Ground-state bootstrap of a loop of three Josephson junctions

Superconducting islands 1 and 2 and the ground, 0, are joined by the junctions 1–0 (area 0.5), 1–2 (area 0.5) and 2–0 (area 0.75, two pairs at a time). A junction of the default area, 1, has capacitance C and Josephson energy 15, in units of e²/2C. A further capacitance C joins 1–0. H = 4nᵀc⁻¹n + V, where c is the capacitance matrix in units of C, nⱼ = −i ∂/∂φⱼ counts Cooper pairs, with no cut-off, and
  V = −7.5 cos φ₁ − 7.5 cos(φ₁ − φ₂) − 11.25 cos 2φ₂.
Bound the ground energy E₀ on both sides.

Bounds, including derived ones, are rounded outwards (lower ones down, upper ones up). Gaps and growth factors come from the printed numbers.

Here c = [2, −0.5; −0.5, 1.25], so the charging energy is (20n₁² + 16n₁n₂ + 32n₂²)/9. The ground state is invariant under (φ₁, φ₂) → (−φ₁, −φ₂). For an angle θ, write i[H, θ] = 2κm with [θ, m] = i, and V′ = i[m, V]. The stationarity of m sin tθ is the recursion 2κt⟨m cos tθ m⟩ = ⟨V′ sin tθ⟩ − ½κt³⟨cos tθ⟩. For instance, at t = 1:
  θ = φ₁: κ = 20/9, m = n₁ + 0.4n₂, V′ = 7.5 sin φ₁ + 4.5 sin(φ₁ − φ₂) + 9 sin 2φ₂
    ⟨m cos θ m⟩ = (135 − 40⟨cos φ₁⟩ + 81⟨cos φ₂⟩ − 135⟨cos 2φ₁⟩ − 81⟨cos(2φ₁ − φ₂)⟩ − 162⟨cos(φ₁ + 2φ₂)⟩ + 162⟨cos(φ₁ − 2φ₂)⟩)/160
  θ = φ₁ − φ₂: κ = 4, m = (n₁ − 2n₂)/3, V′ = 2.5 sin φ₁ + 7.5 sin(φ₁ − φ₂) − 15 sin 2φ₂
    ⟨m cos θ m⟩ = (15 + 5⟨cos φ₂⟩ + 30⟨cos(φ₁ + φ₂)⟩ − 8⟨cos(φ₁ − φ₂)⟩ − 5⟨cos(2φ₁ − φ₂)⟩ − 15⟨cos(2φ₁ − 2φ₂)⟩ − 30⟨cos(φ₁ − 3φ₂)⟩)/32
  θ = 2φ₂: κ = 128/9, m = 0.125n₁ + 0.5n₂, V′ = 0.9375 sin φ₁ − 2.8125 sin(φ₁ − φ₂) + 11.25 sin 2φ₂
    ⟨m cos θ m⟩ = (1620 + 405⟨cos(φ₁ + φ₂)⟩ − 2048⟨cos 2φ₂⟩ − 135⟨cos(φ₁ + 2φ₂)⟩ + 135⟨cos(φ₁ − 2φ₂)⟩ − 405⟨cos(φ₁ − 3φ₂)⟩ − 1620⟨cos 4φ₂⟩)/8192

For a real periodic F, H is the local energy ε = (H exp F)/exp F plus a positive form in the operators ∂ⱼ − ∂ⱼF. Take
  F = 1.2 cos φ₁ + 0.6 cos(φ₁ − φ₂) + 0.5 cos 2φ₂
  ∂₁F = −1.2 sin φ₁ − 0.6 sin(φ₁ − φ₂)
  ∂₂F = 0.6 sin(φ₁ − φ₂) − sin 2φ₂
  ε = (−3688 − 4350 cos φ₁ − 864 cos φ₂ + 1440 cos 2φ₁ − 1440 cos(φ₁ + φ₂) − 4590 cos(φ₁ − φ₂) − 3725 cos 2φ₂ + 864 cos(2φ₁ − φ₂) + 960 cos(φ₁ + 2φ₂) − 960 cos(φ₁ − 2φ₂) + 648 cos(2φ₁ − 2φ₂) + 1440 cos(φ₁ − 3φ₂) + 1600 cos 4φ₂)/900
A sum of squares proves ε ≥ −15.9, so E₀ ≥ −15.9. With more harmonics,
  F = 1.52 cos φ₁ − 0.08 cos 2φ₁ − 0.03 cos(φ₁ + φ₂) + 0.62 cos(φ₁ − φ₂) + 0.6 cos 2φ₂ − 0.02 cos(φ₁ − 3φ₂) − 0.03 cos 4φ₂
  ε = (−268161 − 161180 cos φ₁ − 50160 cos φ₂ + 84636 cos 2φ₁ − 94584 cos(φ₁ + φ₂) − 208812 cos(φ₁ − φ₂) − 95118 cos 2φ₂ − 24320 cos 3φ₁ − 6384 cos(2φ₁ + φ₂) + 56544 cos(2φ₁ − φ₂) + 72960 cos(φ₁ + 2φ₂) − 72960 cos(φ₁ − 2φ₂) − 608 cos 3φ₂ + 1280 cos 4φ₁ + 672 cos(3φ₁ + φ₂) − 5952 cos(3φ₁ − φ₂) − 7527 cos(2φ₁ + 2φ₂) + 42000 cos(2φ₁ − 2φ₂) + 1792 cos(φ₁ + 3φ₂) + 62560 cos(φ₁ − 3φ₂) + 38676 cos 4φ₂ + 608 cos(2φ₁ − 3φ₂) − 7296 cos(φ₁ + 4φ₂) + 7296 cos(φ₁ − 4φ₂) − 64 cos(3φ₁ − 3φ₂) + 768 cos(2φ₁ + 4φ₂) − 5976 cos(2φ₁ − 4φ₂) + 720 cos(φ₁ + 5φ₂) − 19488 cos(φ₁ − 5φ₂) − 23040 cos 6φ₂ + 260 cos(2φ₁ − 6φ₂) + 1056 cos(φ₁ − 7φ₂) + 1152 cos 8φ₂)/45000
Now ε ≥ −15.09, so E₀ ≥ −15.09.

At level L, an operator O combines products of up to L of V's exponentials, and of up to L − 1 with one nⱼ. Every state has ⟨O†O⟩ ≥ 0, and the ground state is stationary and has ⟨O†[H, O]⟩ ≥ 0 too. The least and greatest ⟨H⟩ that they allow bound E₀, by exactly checked semidefinite duals. The gap is from the lower bound to the best trial energy, relative to the zero-point energy, E₀ − min V ≈ 12.1.

L | operators | lower, from ⟨O†O⟩ alone | lower | upper | gap | seconds
1 | 9 | −15.8 | −15.4 | none | 0.11 | 0.07
2 | 39 | −14.125 | −14.1158 | −3.0 | 2.5×10⁻⁴ | 0.6
3 | 103 | −14.11365 | −14.112840 | −4.9 | 5.0×10⁻⁶ | 12

Trial states give E₀ ≤ −13.63 (a product state) and E₀ ≤ −14.112779 (all |nⱼ| ≤ 15). With constraints left out at level 2:

restriction | lower | distance from the best trial energy grows by
no exponential multiplies an nⱼ | −14.173 | ×20
only multiples of one term's angle | −14.161 | ×16
no new operator uses φ₁ | −14.187 | ×25
no new operator uses φ₁ − φ₂ | −14.209 | ×32
no new operator uses 2φ₂ | −14.179 | ×22

The constraints bound other means too. The last two columns are uncertified.

mean of | certified at level 2, with ⟨H⟩ ≤ the trial energy | an optimum of ⟨O†O⟩ ≥ 0 at level 1 | product state
cos φ₁ | [0.8548, 0.8566] | 0.85 | 0.86
cos(φ₁ − φ₂) | [0.8185, 0.8213] | 0.82 | 0.76
cos 2φ₂ | [0.6180, 0.6208] | 0.64 | 0.63
n₁² | [0.8766, 0.8826] | 0.73 | 0.83
n₁n₂ | [−0.2911, −0.2868] | −0.24 | 0 within 10⁻⁴
n₂² | [1.114, 1.127] | 0.79 | 1.08

O = −sin φ₁ − 0.2 sin(φ₁ − φ₂) has zero mean, ⟨O[H, O]⟩ ≤ 2.213 and ⟨O²⟩ ≥ 0.305, so E₁ − E₀ ≤ 7.256 (diagonalization gives 6.949). Second-order perturbation theory gives −24.1, which is provably too low. The harmonic approximation min V + ½Σω, with min V ≈ −26.25 and ω ≈ 7.66, 18.83, gives −13.005, which is provably too high.